A moment bootstrap for the Hubbard model on the edge-centred cubic lattice at n = 1

Spin-½ electrons move on an infinite three-dimensional lattice with sites A, B, C and D in each cell. Each cell's bonds, with the far end's cell offset in brackets, are A–B, A–C, A–D, B–A(1,0,0), C–A(0,1,0), D–A(0,0,1). Coordination numbers are 6 for A, and 2 for B, C and D.

  H = −Σ_bonds t T_ij + Σ_sites (U/2) q_i²,

with T_ij = Σ_σ (c†_iσ c_jσ + h.c.) and q_i = n_i − 1. Here t = 1 and U = 6. There is n = 1 electron per site, and e is the ground-state energy per site. Which families of operators raise the lower bound on e most?

Bounds on e are rounded outwards (lower ones down, upper ones up). Gaps and percentages come from the rounded bounds.

For any operators O_a, the matrix ⟨O_a† O_b⟩ is positive semidefinite. The expectation values (moments) of a ground state averaged over the symmetries of H, particle–hole included, obey this. So the least energy of all symmetric moments that do, and that have the given density, is a lower bound, which a sum of squares certifies. Sites are named by position, so B100 is site B of cell (1,0,0). The equations of motion
  [c↑(A111), H] = −[c↑(B011) + c↑(C101) + c↑(D110) + c↑(B111) + c↑(C111) + c↑(D111)] + 6(n↓(A111) − ½) c↑(A111),
  [c↑(B000), H] = −[c↑(A000) + c↑(A100)] + 6(n↓(B000) − ½) c↑(B000)
suggest which O to try.

Positive density matrices on single bonds, kept throughout, give e ≥ −1.8542. At that optimum the amplitudes g = ⟨c†_i↑ c_j↑⟩ around site A have Σg² = 6 × 0.4472² ≈ 1.200, above Pauli's limit ⟨n↑⟩(1 − ⟨n↑⟩) = 0.500 × 0.500 ≈ 0.250. Operators are taken from windows: those of radius 0 to 3, counted in bonds, around the site A000 hold 1, 7, 13 and 43 sites. Taking as O every c_i and c†_i in the largest window gives −1.0731. That optimum has Σg² = 6 × 0.1996² ≈ 0.239. The site is empty, spin up, spin down or doubly occupied with probabilities 0.021, 0.479, 0.479 and 0.021, for which Cauchy–Schwarz allows 0.479(√0.021 + √0.021)² ≈ 0.040, so no state has these moments. Adding b_iσ = (2n_i,−σ − 1)c_iσ gives −0.6709. With windows of radius 0, 1, 2 and 3 this bound is −1.8542, −0.7853, −0.6890 and −0.6709.

Upper bounds come from trial states. Uncorrelated sites, filled at random so as to minimize just the on-site terms, have energy 0. A Hartree–Fock state (local spins up to 0.45, a net spin of 0.25 per site) gives e ≤ −0.4594. Separate rods holding 5/6 of the bonds, in matrix-product states of bond dimension 120, give e ≤ −0.4325. A gap is the distance from a lower bound to −0.4594, relative to the energy 0.4594 gained over the uncorrelated sites.

Each round now tries every remaining family and keeps the best. One-site operators fill the window of radius 3, and the others that of radius 2, which has 12 bonds. Here a pair i, j is a bond; a triple i, j, k is any three connected sites; l is two bonds from i; S is the spin. Adjoints and all spin components are included. The 4-site ρ is the density matrix of the sites A000 B000 C000 D000. A ground state also has ⟨[H, O]⟩ = 0, which is tried for number-conserving O of low degree whose equation needs no new moments. Trials above a size limit were skipped. Each entry is the rise of the rounded lower bound, in percent of the distance 0.2115 from −0.6709 to the upper bound, and 0 stands for anything under 0.05.
family | new moments at first | round 1 | round 2 | round 3 | round 4 | round 5 | round 6
{n_i, n_i², S_i, c†_i c_j} | 123 | 0 | 0 | 0 | 0 | 0.3 | 0
{c_i c_i, c_i c_j} | 40 | 0 | 0 | 0 | 0 | 0 | 0.6
q_i c_j | 52 | 13.5 | 0.4 | 0.7 | 0.3 | 0.3 | 1.5
S_i c_j | 58 | 50.4 | kept | kept | kept | kept | kept
c†_i c_j c_j | 52 | 1.5 | 0.1 | 0.4 | 0.4 | 0.5 | kept
S_i S_j | 18 | 0 | 0 | 0 | 0 | 0 | 0
q_i q_j | 10 | 0 | 0 | 0 | 0 | 0 | 0
S_i b_j | 58 | 16.9 | 4.2 | 4.4 | kept | kept | kept
c†_i c_j c_k | 283 | 4.8 | 7.9 | not tried | not tried | not tried | not tried
q_i q_j c_k | 206 | 0 | 0 | 0 | 0.3 | 0.2 | 0.3
S_i c_l | 98 | 14.1 | 9.4 | kept | kept | kept | kept
4-site ρ | 105 | 0 | 6.3 | 0.2 | 0.4 | 0.4 | 0.3
⟨[H, O]⟩ = 0 | 0 | 0 | 0 | 0.4 | 0.5 | kept | kept
Once S_i c_j is in, the gain from 4-site ρ grows from 0% to 6.3%. Most of what q_i c_j offered in round 1 is also supplied by S_i c_j. Most of what S_i b_j offered in round 1 is also supplied by S_i c_j.

In the ladder each row adds to those above it. The last columns are some uncertified means at one optimum. Sums and limits use their unrounded values.
added | moments | largest matrix | seconds for this solve alone | lower bound | gap | q_i² on A | q_i² on B, C and D | T_ij | S_i·S_j | Σg² | its Cauchy–Schwarz limit
bonds only | 8 | 4 | <0.1 | −1.8542 | 304% | 0.276 | 0.276 | 1.789 | −0.543 | 1.200 | 0.200
c_i | 14 | 43 | <0.1 | −1.0731 | 134% | 0.042 | 0.042 | 0.799 | −0.719 | 0.239 | 0.040
b_i | 43 | 86 | <0.1 | −0.6709 | 46% | 0.232 | 0.077 | 0.679 | −0.461 | 0.173 | 0.178
S_i c_j | 101 | 110 | 0.1 | −0.5642 | 23% | 0.221 | 0.094 | 0.627 | −0.246 | 0.147 | 0.172
S_i c_l | 218 | 152 | 0.4 | −0.5443 | 18% | 0.224 | 0.097 | 0.620 | −0.211 | 0.144 | 0.174
S_i b_j | 324 | 176 | 0.8 | −0.5349 | 16% | 0.232 | 0.100 | 0.622 | −0.215 | 0.145 | 0.178
⟨[H, O]⟩ = 0 | 324 | 176 | 0.8 | −0.5339 | 16% | 0.224 | 0.096 | 0.611 | −0.218 | 0.140 | 0.174
c†_i c_j c_j | 415 | 200 | 1 | −0.5329 | 16% | 0.225 | 0.096 | 0.612 | −0.217 | 0.141 | 0.175
q_i c_j | 512 | 224 | 2 | −0.5297 | 15% | 0.244 | 0.096 | 0.619 | −0.215 | 0.144 | 0.184
A spin with six neighbours has Σ_j S_i·S_j ≥ −2. In the row 'b_i', site A holds a spin with probability 0.768, which allows −1.536, yet the sum is −2.766. The later rows respect this to 0.01 at that site.

From the bound −0.5297 after round 6, leaving out c_i costs 0.1052; b_i costs 0.0967; S_i c_j costs 0.0410; S_i c_l costs 0.0233; S_i b_j costs 0.0078; c†_i c_j c_j costs 0.0035; ⟨[H, O]⟩ = 0 costs 0.0035; q_i c_j costs 0.0032.

The gap 0.0703 of the best bound splits among the terms of H by the difference of their uncertified means:
term | coefficient per site | mean in the bound | in the best trial state | part of the gap
q_i² on A | 0.75 | 0.24371 | 0.24303 | −0.001
q_i² on B, C and D | 2.25 | 0.09591 | 0.08992 | −0.013
T_ij | −1.5 | 0.61880 | 0.56268 | 0.084

Result: −0.5297 ≤ e ≤ −0.4594, a gap of 15%.